A correlation in the Ising antiferromagnet in a field on the Lieb lattice

The infinite Lieb lattice has sites A, B and C in each cell (x,y). The bonds are A–B, A–B(−1,0), A–C, A–C(0,−1) and their translates, where a bare letter means cell 0. Each site has a spin + or −, and δᵢⱼ is 1 for equal spins and 0 otherwise, while uᵢ is 1 for + and 0 for −. The Boltzmann weight has a factor (2/3)^δᵢⱼ for each bond and (3/2)^uᵢ for each site. Up to a shift of the energy's zero, that is H = −ΣJσᵢσⱼ − hΣσᵢ with βJ = −0.203 and βh = 0.203. Bound ⟨δᵢⱼ⟩ on sites A and B, averaged over the lattice's symmetries, in any periodic Gibbs state.

Bounds are rounded outwards (lower ones down, upper ones up), and the gaps between them come from the printed numbers.

Averaging over lattice symmetries keeps a state Gibbs. In a Gibbs state any finite set of free sites has Boltzmann probabilities given its boundary (the Dobrushin–Lanford–Ruelle equations), but the boundary's distribution is unknown. So any quantity's average lies between its least and greatest conditional mean, and terms that average to zero by symmetry may be added to it first. The tables give these conditional means, with one boundary state for each distinct row of means, and in each ⟨X⟩ is the wanted average.

Let site 0 = B be free, with the boundary 1 = A, 2 = A(1,0). Take X = (δ₀₁ + δ₀₂)/2.
boundary | odds +:− | X
++ | 2:3 | 2/5
+− | 3:2 | 1/2
−− | 27:8 | 8/35
X is least at −−, so ⟨X⟩ ≥ 8/35. X is greatest at +−, so ⟨X⟩ ≤ 1/2.

Let sites 0 = B(−1,0) and 1 = A be free, with the boundary 2 = A(−1,0), 3 = B, 4 = C, 5 = C(0,−1). Take X = δ₀₁, Y = (δ₀₂ + δ₁₃ + δ₁₄ + δ₁₅)/4, V = u₀ and W = (u₃ + u₄ + u₅)/3. By symmetry ⟨X⟩ = ⟨Y⟩ and ⟨V⟩ = ⟨W⟩.
boundary | odds ++:+−:−+:−− | X | Y | V | W | X + (2/11)(X − Y) − (1/8)(V − W) | X − (6/31)(X − Y) − (3/34)(V − W)
++++ | 8:27:12:18 | 2/5 | 19/52 | 7/13 | 1 | 0.464 | 0.434
+++− | 2:3:3:2 | 2/5 | 1/2 | 1/2 | 2/3 | 0.403 | 0.434
++−− | 18:12:27:8 | 2/5 | 23/52 | 6/13 | 1/3 | 0.376 | 0.397
+−−− | 162:48:243:32 | 2/5 | 45/194 | 42/97 | 0 | 0.376 | 0.329
−+++ | 24:81:16:24 | 48/145 | 8/29 | 21/29 | 1 | 599/1595 | 0.345
−++− | 18:27:12:8 | 2/5 | 23/52 | 9/13 | 2/3 | 0.389 | 0.406
−+−− | 81:54:54:16 | 97/205 | 69/164 | 27/41 | 1/3 | 0.442 | 0.43433
−−−− | 729:216:486:64 | 61/115 | 139/598 | 189/299 | 0 | 0.506 | 0.417
X + (2/11)(X − Y) − (1/8)(V − W) is least at −+++, so ⟨X⟩ ≥ 599/1595. X − (6/31)(X − Y) − (3/34)(V − W) is greatest at −+−−, so ⟨X⟩ ≤ 0.4344.

Let sites 0 = C(0,−1), 1 = B(−1,0) and 2 = A be free, with the boundary 3 = A(0,−1), 4 = A(−1,0), 5 = B, 6 = C. Take X = (δ₀₂ + δ₁₂)/2, Y = δ₀₁, V = (δ₀₅ + δ₁₆)/2 and W = (δ₀₃ + δ₁₄)/2. By symmetry ⟨Y⟩ = ⟨V⟩ and ⟨X⟩ = ⟨W⟩.
boundary | X | Y | V | W | X − (3/10)(Y − V) + (1/13)(X − W) | X − (3/16)(Y − V) − (6/23)(X − W)
++++ | 2/5 | 13/25 | 13/25 | 13/25 | 0.391 | 248/575
+++− | 2/5 | 13/25 | 1/2 | 12/25 | 0.388 | 0.417
++−− | 2/5 | 13/25 | 97/175 | 78/175 | 0.407 | 0.418
+−++ | 21/55 | 29/55 | 34/55 | 9/22 | 0.407 | 0.406
+−+− | 67/160 | 41/80 | 13/32 | 13/32 | 0.3878 | 0.396
+−−+ | 67/160 | 41/80 | 19/32 | 13/32 | 0.444 | 0.431
+−−− | 0.452 | 272/545 | 0.452 | 44/109 | 0.442 | 0.431
−−++ | 128/365 | 221/365 | 261/365 | 104/365 | 0.389 | 0.354
−−+− | 218/515 | 299/515 | 1/2 | 164/515 | 0.407 | 0.381
−−−− | 0.493 | 0.557 | 0.351 | 0.351 | 0.442 | 0.417
X − (3/10)(Y − V) + (1/13)(X − W) is least at +−+−, so ⟨X⟩ ≥ 0.3878. X − (3/16)(Y − V) − (6/23)(X − W) is greatest at ++++, so ⟨X⟩ ≤ 248/575.

Let sites 0 = B(−1,0), 1 = A and 2 = B be free, with the boundary 3 = A(−1,0), 4 = C, 5 = C(0,−1), 6 = A(1,0). Take X = (δ₀₁ + δ₁₂)/2, Y = (δ₀₃ + δ₁₄ + δ₁₅ + δ₂₆)/4, V = (u₀ + u₂)/2 and W = (u₄ + u₅)/2. By symmetry ⟨X⟩ = ⟨Y⟩ and ⟨V⟩ = ⟨W⟩.
boundary | X | Y | V | W | X + (15/67)(X − Y) − (3/41)(V − W) | X − (10/33)(X − Y) − (1/50)(V − W)
++++ | 2/5 | 23/50 | 13/25 | 1 | 0.422 | 2941/6875
+++− | 21/55 | 17/44 | 34/55 | 1 | 0.409 | 0.391
++−+ | 2/5 | 49/100 | 12/25 | 1/2 | 0.3813 | 0.4277
++−− | 67/160 | 29/64 | 93/160 | 1/2 | 0.405 | 0.4275
+−−+ | 2/5 | 59/175 | 78/175 | 0 | 0.3815 | 0.372
+−−− | 0.4523 | 36/109 | 0.5477 | 0 | 0.440 | 0.404
−++− | 128/365 | 112/365 | 261/365 | 1 | 0.38135 | 0.343
−+−− | 218/515 | 0.409 | 351/515 | 1/2 | 0.413 | 0.415
−−−− | 0.49326 | 0.31906 | 0.64927 | 0 | 0.485 | 0.427
X + (15/67)(X − Y) − (3/41)(V − W) is least at ++−+, so ⟨X⟩ ≥ 0.3813. X − (10/33)(X − Y) − (1/50)(V − W) is greatest at ++++, so ⟨X⟩ ≤ 2941/6875.

Using every such identity gives a linear program for the boundary states' probabilities. Each row below adds one set of free sites, which replaces any that it contains. Gaps are relative to |⟨δᵢⱼ⟩ − 1/2|, the distance from random states, which is 0.0919 at the last row's midpoint.
region added | unknowns | ⟨δᵢⱼ⟩ ≥ | ⟨δᵢⱼ⟩ ≤ | gap | time
each single site | 9 | 0.315 | 0.483 | 183% | 0.01 s
B(−1,0), A | 12 | 0.382 | 0.431 | 53% | <0.01 s
B(−1,0), A, B | 9 | 0.389 | 0.425 | 39% | <0.01 s
C(0,−1), B(−1,0), A | 19 | 0.397 | 0.416 | 21% | 0.02 s
C(0,−1), B(−1,0), A, B | 12 | 0.397 | 0.412 | 16% | 0.01 s
C(0,−1), B(−1,0), A, B, C | 6 | 0.397 | 0.412 | 16% | <0.01 s
C(0,−1), B(−1,0), A, B, C, A(0,1) | 40 | 0.4064 | 0.4096 | 3.5% | 0.04 s
B(−1,0), A, B, C, B(−1,1), A(0,1), B(0,1) | 64 | 0.4071 | 0.4092 | 2.3% | 0.09 s
C(0,−1), B(−1,0), A, B, C, B(−1,1), A(0,1), B(0,1) | 40 | 0.4075 | 0.4089 | 1.5% | 0.1 s
C(0,−1), B(−1,0), A, B, C, B(−1,1), A(0,1), B(0,1), C(0,1) | 24 | 0.40772 | 0.40852 | 0.87% | 0.1 s

In row 9, the range is [0.3968, 0.4223] from one region and its own symmetries alone, [0.4068, 0.4093] with identities between single sites and [0.4074, 0.4089] with those between pairs. The largest shifts, in total variation, that each neighbour alone can cause in a site's distribution sum to as much as 4×1/5 = 0.800, so Dobrushin's criterion proves the Gibbs state unique. With the weight (2/3)^(δᵢⱼ) changed to w^(δᵢⱼ), row 9 gives [0.1906, 0.2173] at w = 1/3, [0.3270, 0.3383] at w = 1/2, [0.4572, 0.4574] at w = 4/5 and [0.4821, 0.4822] at w = 7/8.